Delsarte–Yudin and Cohn–Woo three-point bounds for 24 axes on ℝP⁵ with the Coulomb repulsion 1/r

N = 24 undirected axes in ℝ⁶ act as classical particles. Two at an angle θ have the distance r = sin θ. The energy E sums 1/r over all 276 pairs, and E₀ is its minimum.

Bounds are rounded outwards (lower ones down, upper ones up). The percentages that pairs and triples leave or close come from the printed bounds.

With t = cos²θ, a pair has f(t) = 1/(1 − t)^(1/2). The zonal polynomials of ℝP⁵ are P₁ = (6t − 1)/5, P₂ = (80t² − 48t + 3)/35, P₃ = (112t³ − 120t² + 30t − 1)/21, P₄ = (2304t⁴ − 3584t³ + 1680t² − 240t + 5)/165, … By the addition theorem, each structure factor S_k = 1 + (1/12) Σ_pairs P_k(t) is a sum of squares. For h = Σ c_k P_k,
E = 288 c₀ − 12 h(1) + Σ_pairs (f − h) + 12 Σ_(k≥1) c_k S_k,
so E₀ ≥ 288 c₀ − 12 h(1) if h ≤ f and c₁, c₂, … ≥ 0.

Where should h touch f? The uniform moments are ⟨t^j⟩ = 1/6, 1/16, 1/32, … If S₁ to S_m vanished, a particle's 23 partners would have Σ t^j = 24⟨t^j⟩ − 1 = 3, 1/2, −1/4, … up to j = m. Rule m, the Gauss or Radau quadrature for these sums, puts w partners at each root t of a polynomial. As f's derivatives are nonnegative, its Hermite interpolant there is an h ≤ f. Each has c_k ≥ 0, and proves E₀ ≥ 12 Σ w f. The last column is the rule's own 1 + Σ w P_(m+1)(t), which no real configuration can make negative. All entries are calculated from the unrounded t and w.
m | polynomial | t (w) | f(t) | lower bound | S_(m+1)
1 | 23t − 3 | 3/23 (23) | 1.072 | 295.977 | −0.25
2 | t(6t − 1) | 0 (5), 1/6 (18) | 1.000, 1.095 | 296.6161 | 1.8
At m = 3, 10t² + 29t − 4 has a root outside (0, 1). Rule 2 has S₄ = 0.81, S₅ = 0.76, S₆ = 1.4, S₇ = 0.71, S₈ = 1.1, and nothing negative up to k = 14, so by duality those degrees add nothing.

For an explicit h of degree 2, round the nodes to 0, 0.15, 0.15 (doubled where h is tangent). Calculated unrounded and shown to 6 decimals, f's divided differences are
order 0: 1, 1.084652, 1.084652
order 1: 0.564349, 0.638031
order 2: 0.491214
h = 1 + 0.564349t + 0.491214t(t − 0.15)
= 1 + 0.490666t + 0.491214t²
= 1.112479 + 0.654496 P₁ + 0.214906 P₂.
Here f − h = t(t − 0.15)² f⁽³⁾(ξ)/6 ≥ 0, h(1) = 1.981881 and E₀ ≥ 296.611.

Could real particles follow rule 2? Call its shells A, B. The polynomials ℓ_a = Σ ℓ_ak P_k that are 1 on shell a and 0 on the others are −5 P₁, 1 + 5 P₁. Sums of their products would be uniform averages, so a pair in shell c, at t, would carry 24 Σ ℓ_ak ℓ_bk P_k(t)/n_k − ℓ_a(1)δ_bc − ℓ_b(1)δ_ac triangles with the other sides a and b, where n_k = 1, 20 counts harmonics. The table uses the unrounded t and ℓ.
ab on c | Gram determinant (best signs) | count
AA on A | 1 | 4
AB on A | 0.833 | 0
BB on A | 0.667 | 18
AA on B | 0.833 | 0
AB on B | 0.667 | 5
BB on B | 0.636 | 12
The counts show no obstruction.

For three distinct particles x, y, z let u = x·y, v = x·z, p = y·z − uv and q = (1 − u²)(1 − v²). The zonal polynomials of the azimuths about x become Q₀ = 1, Q₁ = p, Q₂ = (5p² − q)/4, Q₃ = (7p³ − 3pq)/4, Q₄ = (21p⁴ − 14p²q + q²)/8, Q₅ = (33p⁵ − 30p³q + 5pq²)/8, … Averaged over triples, for i, j of the parity of k, M_k[i, j] = 22⟨u^i v^j Q_k⟩ + ⟨u^(i+j) (1 − u²)^k⟩ is positive semidefinite, by the same addition theorem, and the Gram determinant requires q ≥ p². A semidefinite program adds this up to total degree D, and interval arithmetic verifies its bound.
D | moments | nearest shells t (w) with w > 0.06, uncertified | lower bound | seconds
8 | 14 | 0 (5), 0.17 (18) | no gain | 0.1
12 | 33 | 0 (5), 0.17 (18) | no gain | 0.5
16 | 63 | 0 (5), 0.17 (18) | no gain | 1.5
20 | 107 | 0 (5), 0.17 (18) | no gain | 6.3

The best of 1000 numerical descents has, numerically, the same distances around every particle. Its pairs lie at t = 0.004 (×12), 0.038 (×24), 0.079 (×96), 0.170 (×96), 0.220 (×24), 0.244 (×24), where f = 1.002, 1.019, 1.042, 1.098, 1.132, 1.150 (at the unrounded t). Its verified energy gives 296.6161 ≤ E₀ ≤ 296.6790. Random positions average 312.37, so the correlation energy (the amount that the upper bound saves) is 15.69. Pairs alone leave 0.40% of the correlation energy. Triples close 0% of that at D = 8, 0% at D = 12, 0% at D = 16 and 0% at D = 20, leaving 0.40%.